Weighted Anderson clusters for the spin-(½, 1) Heisenberg sawtooth chain

Each cell n ∈ ℤ has spins aₙ and bₙ of lengths ½ and 1 (ħ = 1), and

H = Σₙ [aₙ·bₙ + bₙ·aₙ₊₁ − aₙ·aₙ₊₁].

Bound the ground-state energy per cell, e, by sharing each coupling among its copies in a finite cluster, equally and then optimally.

Gaps and percentage ranges come from the printed, rounded bounds, and the ranges are rounded outwards (lower ends down, upper ends up).

If the translates of K add up to H, then e is at least K's lowest level. All bounds are verified and rounded outwards. On the consecutive sites a₁, b₁, a₂, equal shares give

K = a₁·b₁ + b₁·a₂ − a₁·a₂.

The sectors of K begin at −2.25 for total spin 0 (1 multiplet), −1.25 for 1 (2) and 0.75 for 2 (1). So e ≥ −2.25.

On the consecutive sites a₁, b₁, a₂, b₂ (written a₁…b₂), equal shares give

K = (1/2) (a₁·b₁ + a₂·b₂) + b₁·a₂ − a₁·a₂.

For total spin 1, with a₁ + b₁ and a₁ + b₁ + a₂ of lengths (½, 0), (½, 1), (3/2, 1) or (3/2, 2), the matrix is [[−7/4, √2/4, 0, 0], [√2/4, −1/3, 2√2/3, 0], [0, 2√2/3, −1/24, √5/8], [0, 0, √5/8, 1/8]]. The sectors of K begin at −1.25 for total spin 0 (2 multiplets), −1.8702 for 1 (4), −1.093 for 2 (3) and 0.75 for 3 (1). The lowest is a root of 32λ⁴ + 64λ³ − 22λ² − 53λ + 5. So e ≥ −1.871.

The lowest multiplet has ⟨a₁·b₁⟩ = −0.96 and ⟨a₂·b₂⟩ = −0.47. To first order, moving part of a positive coupling to a copy with a higher mean raises the level. Optimizing and rounding gives

K = a₂·b₂ + b₁·a₂ − a₁·a₂.

For total spin 1, with a₁ + b₁ and a₁ + b₁ + a₂ of lengths (½, 0), (½, 1), (3/2, 1) or (3/2, 2), the matrix is [[−5/4, √2/2, 0, 0], [√2/2, −1/12, 2√2/3, 0], [0, 2√2/3, −1/6, √5/4], [0, 0, √5/4, −1/2]]. The sectors of K begin at −1.25 for total spin 0, −1.75 for 1, −1.436 for 2 and 0.75 for 3. So e ≥ −1.75.

Matrix-product states of bond dimension χ give e ≤ −1.626 (χ = 2), −1.648 (χ = 4) and −1.6494 (χ = 8 to 48). For 10 of the 16 clusters tried, picked by their results, the table has the lower bound with equal shares, that level's total spin, and the bound with optimized shares. A gap is the distance to −1.6494 as a fraction of |e| ≈ 1.6494.

cluster | spins | states | equal shares | total spin | gap | optimized | gap | time
a₁b₁a₂ | 3 | 12 | −2.25 | 0 | 36% | −2.25 | 36% | 0.01 s
a₁…b₂ | 4 | 36 | −1.871 | 1 | 13% | −1.75 | 6.1% | 0.02 s
b₁…b₃ | 5 | 108 | −1.684 | 2 | 2.1% | −1.683 | 2.0% | 0.02 s
a₁…b₃ | 6 | 216 | −1.766 | 3/2 | 7.1% | −1.681 | 1.9% | 0.07 s
b₁…b₄ | 7 | 648 | −1.671 | 5/2 | 1.3% | −1.669 | 1.2% | 0.2 s
a₁…b₄ | 8 | 1296 | −1.730 | 2 | 4.9% | −1.667 | 1.1% | 0.3 s
a₁…a₅ | 9 | 2592 | −1.770 | 3/2 | 7.3% | −1.666 | 1.0% | 0.4 s
b₁…b₅ | 9 | 3888 | −1.665 | 3 | 0.95% | −1.662 | 0.76% | 1 s
a₁…b₅ | 10 | 7776 | −1.711 | 5/2 | 3.7% | −1.661 | 0.70% | 4 s
a₁…a₆ | 11 | 15552 | −1.746 | 2 | 5.9% | −1.6592 | 0.59% | 8 s

So −1.6592 ≤ e ≤ −1.6494. The lower bound comes from the row a₁…a₆, by a separate certificate that is not printed. On a₁…a₅ optimizing gains 0.104. With the rest kept equal, reweighting aₙ·bₙ and bₙ·aₙ₊₁ alone recovers 84% of the unrounded gain; aₙ·aₙ₊₁ alone, 4% (separate gains need not add up).

On a₁…a₆, the rounded shares below, listed from left to right, prove e ≥ −1.660. This cluster's −1.6592 in the table above uses the shares before rounding. At the optimum, some state of the lowest level gives all copies of a term one mean. The means are uncertified.

term | copies' means at equal shares | new shares | common mean at the optimum | trial state
aₙ·bₙ | −0.96, −0.70, −0.72, −0.73, −0.74 | 0.02, 0.16, 0.32, 0.32, 0.18 | −0.724 | −0.722
bₙ·aₙ₊₁ | −0.74, −0.73, −0.72, −0.70, −0.96 | 0.18, 0.32, 0.32, 0.16, 0.02 | −0.724 | −0.722
aₙ·aₙ₊₁ | 0.22, 0.20, 0.20, 0.20, 0.22 | 0.05, −0.32, −0.45, −0.33, 0.05 | 0.211 | 0.205

The classical energy is −1.25, so fluctuations deepen it by 31.9 to 32.8%. Linear spin-wave theory gives −1.6181, above [−1.6592, −1.6494].

With coupling J on aₙ·aₙ₊₁, the cluster a₁…b₂ has these rounded best shares. The upper bounds use χ ≤ 16.

J | equal-share bound | shares of aₙ·bₙ | e ≥ | e ≤
−0.25 | −1.686 | 0, 1 | −1.5625 | −1.500
−0.5 | −1.747 | 0, 1 | −1.625 | −1.549
−1.5 | −1.995 | 0, 1 | −1.875 | −1.753
−2 | −2.119 | 0, 1 | −2 | −1.861